An angle-dependent inverse-square term in three dimensions

(a) In polar coordinates in three dimensions, let K = −∇² − 1/r + V(θ)/r² with V = 3 − cos θ (ħ²/2m = 1). Decide whether K is bounded below, and if so enclose its lowest energy E₀.
(b) As in (a), with V = 9 − 10 cos θ.
(c) As in (a), with V = 13 − 16 cos θ.

Bounds are rounded outwards (lower ones down, upper ones up). Gaps and percentages come from the rounded numbers as printed.

(a) Let Λ be the lowest level of the angular operator H = L² + V. The radial problem has Λ/r², so by Hardy's inequality K is bounded below if Λ > −1/4, and not if Λ < −1/4. The ground state of H has no node, so work among functions of θ alone. The angular Laplacian is Δψ = ψ″ + ψ′ cot θ, with weight sin θ. With c = cos θ ∈ [−1, 1], V = 3 − c.

For real W(θ), integrating ‖ψ′ + Wψ‖² by parts gives H = A†A + U, with A = d/dθ + W and U = V + div W − W², where div W = W′ + W cot θ. As A†A ≥ 0, Λ ≥ inf U, and a number lies under U if the difference can be written with no negative term. With W = a sin θ, U = a²c² + (2a − 1)c + 3 − a², and inf U is largest near a = 0.431. For W = (5/12) sin θ,
  div W = 5c/6 and W² = 25/144 − 25c²/144
  U = 25c²/144 − c/6 + 407/144
  U − 401/144 = 25c²/144 − c/6 + 1/24 = (1/6)(c − 1/2)² + c²/144 ≥ 0
so Λ ≥ 401/144 > 2.784722.

Take ψ = 1 + c/2, so that ψ′ = −(1/2) sin θ. Averaging over the normalized measure, ⟨cⁿ⁺²⟩/⟨cⁿ⟩ = (n + 1)/(n + 3) and odd moments vanish, so ⟨c²⟩ = 1/3. Then
  norm = ⟨c²/4 + c + 1⟩ = 1/12 + 1 = 13/12
  kinetic = ⟨−c²/4 + 1/4⟩ = −1/12 + 1/4 = 1/6
  potential = ⟨−c³/4 − c²/4 + 2c + 3⟩ = −1/12 + 3 = 35/12
and Λ ≤ (1/6 + 35/12)/(13/12) = 37/13 < 2.846154.

So K is bounded below. Its Friedrichs extension has E₀ = −1/(1 + 2√(Λ + 1/4))², which increases with Λ: E₀ ≥ −1/(1 + 2√(437/144))² = −1/(1 + √437/6)² > −0.049734 and E₀ ≤ −1/(1 + 2√(161/52))² < −0.048964.

So −0.049734 ≤ E₀ ≤ −0.048964, a gap of 1.6% of the binding energy. Numerically (uncertified) E₀ ≈ −0.0490115. On the same scale the lower bound misses it by 1.5%, and the upper by 0.097%.

(b) With c = cos θ ∈ [−1, 1], V = 9 − 10c.

With W = (bc + a) sin θ, U = b²c⁴ + 2abc³ + (a² − b² + 3b)c² + (−2ab + 2a − 10)c − a² − b + 9, and inf U is largest near a = 2.43 and b = −0.470. For W = (61/25 − 12c/25) sin θ,
  div W = −36c²/25 + 122c/25 + 12/25 and W² = −144c⁴/625 + 1464c³/625 − 3577c²/625 − 1464c/625 + 3721/625
  U = 144c⁴/625 − 1464c³/625 + 2677c²/625 − 1736c/625 + 2204/625
  U − 73/25 = (1 − c)[(c − 1/2)²(1511/1250 − 144c/625) + (841/1250)(c − 39/58)²] ≥ 0
so Λ ≥ 73/25 = 2.92.

Take ψ = 1 + 4c + 4c², so that ψ′ = (−8c − 4) sin θ. Averaging over the normalized measure, ⟨cⁿ⁺²⟩/⟨cⁿ⟩ = (n + 1)/(n + 3) and odd moments vanish, so ⟨c²⟩ = 1/3 and ⟨c⁴⟩ = 1/5. Then
  norm = ⟨16c⁴ + 32c³ + 24c² + 8c + 1⟩ = 16/5 + 8 + 1 = 61/5
  kinetic = ⟨−64c⁴ − 64c³ + 48c² + 64c + 16⟩ = −64/5 + 16 + 16 = 96/5
  potential = ⟨−160c⁵ − 176c⁴ + 48c³ + 136c² + 62c + 9⟩ = −176/5 + 136/3 + 9 = 287/15
and Λ ≤ (96/5 + 287/15)/(61/5) = 575/183 < 3.14208.

So K is bounded below. Its Friedrichs extension has E₀ = −1/(1 + 2√(Λ + 1/4))², which increases with Λ: E₀ ≥ −1/(1 + 2√(317/100))² = −1/(1 + √317/5)² > −0.04808 and E₀ ≤ −1/(1 + 2√(2483/732))² < −0.04558.

So −0.04808 ≤ E₀ ≤ −0.04558, a gap of 5.2% of the binding energy. Numerically (uncertified) E₀ ≈ −0.047663. On the same scale the lower bound misses it by 0.87%, and the upper by 4.4%.

(c) With c = cos θ ∈ [−1, 1], V = 13 − 16c.

With W = (bc + a) sin θ, U = b²c⁴ + 2abc³ + (a² − b² + 3b)c² + (−2ab + 2a − 16)c − a² − b + 13, and inf U is largest near a = 3.18 and b = −0.623. For W = (16/5 − 16c/25) sin θ,
  div W = −48c²/25 + 32c/5 + 16/25 and W² = −256c⁴/625 + 512c³/125 − 6144c²/625 − 512c/125 + 256/25
  U = 256c⁴/625 − 512c³/125 + 4944c²/625 − 688c/125 + 17/5
  U − 211/100 = (c − 5/8)²[(1 − c)(1984/625 − 256c/625) + 44/625] + (16/625)(c − 15/16)² ≥ 0
so Λ ≥ 211/100 = 2.11.

Take ψ = 1 + 6c + 6c², so that ψ′ = (−12c − 6) sin θ. Averaging over the normalized measure, ⟨cⁿ⁺²⟩/⟨cⁿ⟩ = (n + 1)/(n + 3) and odd moments vanish, so ⟨c²⟩ = 1/3 and ⟨c⁴⟩ = 1/5. Then
  norm = ⟨36c⁴ + 72c³ + 48c² + 12c + 1⟩ = 36/5 + 16 + 1 = 121/5
  kinetic = ⟨−144c⁴ − 144c³ + 108c² + 144c + 36⟩ = −144/5 + 36 + 36 = 216/5
  potential = ⟨−576c⁵ − 684c⁴ + 168c³ + 432c² + 140c + 13⟩ = −684/5 + 144 + 13 = 101/5
and Λ ≤ (216/5 + 101/5)/(121/5) = 317/121 < 2.6199.

So K is bounded below. Its Friedrichs extension has E₀ = −1/(1 + 2√(Λ + 1/4))², which increases with Λ: E₀ ≥ −1/(1 + 2√(59/25))² = −1/(1 + 2√59/5)² > −0.0603 and E₀ ≤ −1/(1 + 2√(1389/484))² < −0.0519.

So −0.0603 ≤ E₀ ≤ −0.0519, a gap of 14% of the binding energy. Numerically (uncertified) E₀ ≈ −0.05965. On the same scale the lower bound misses it by 1.1%, and the upper by 13%.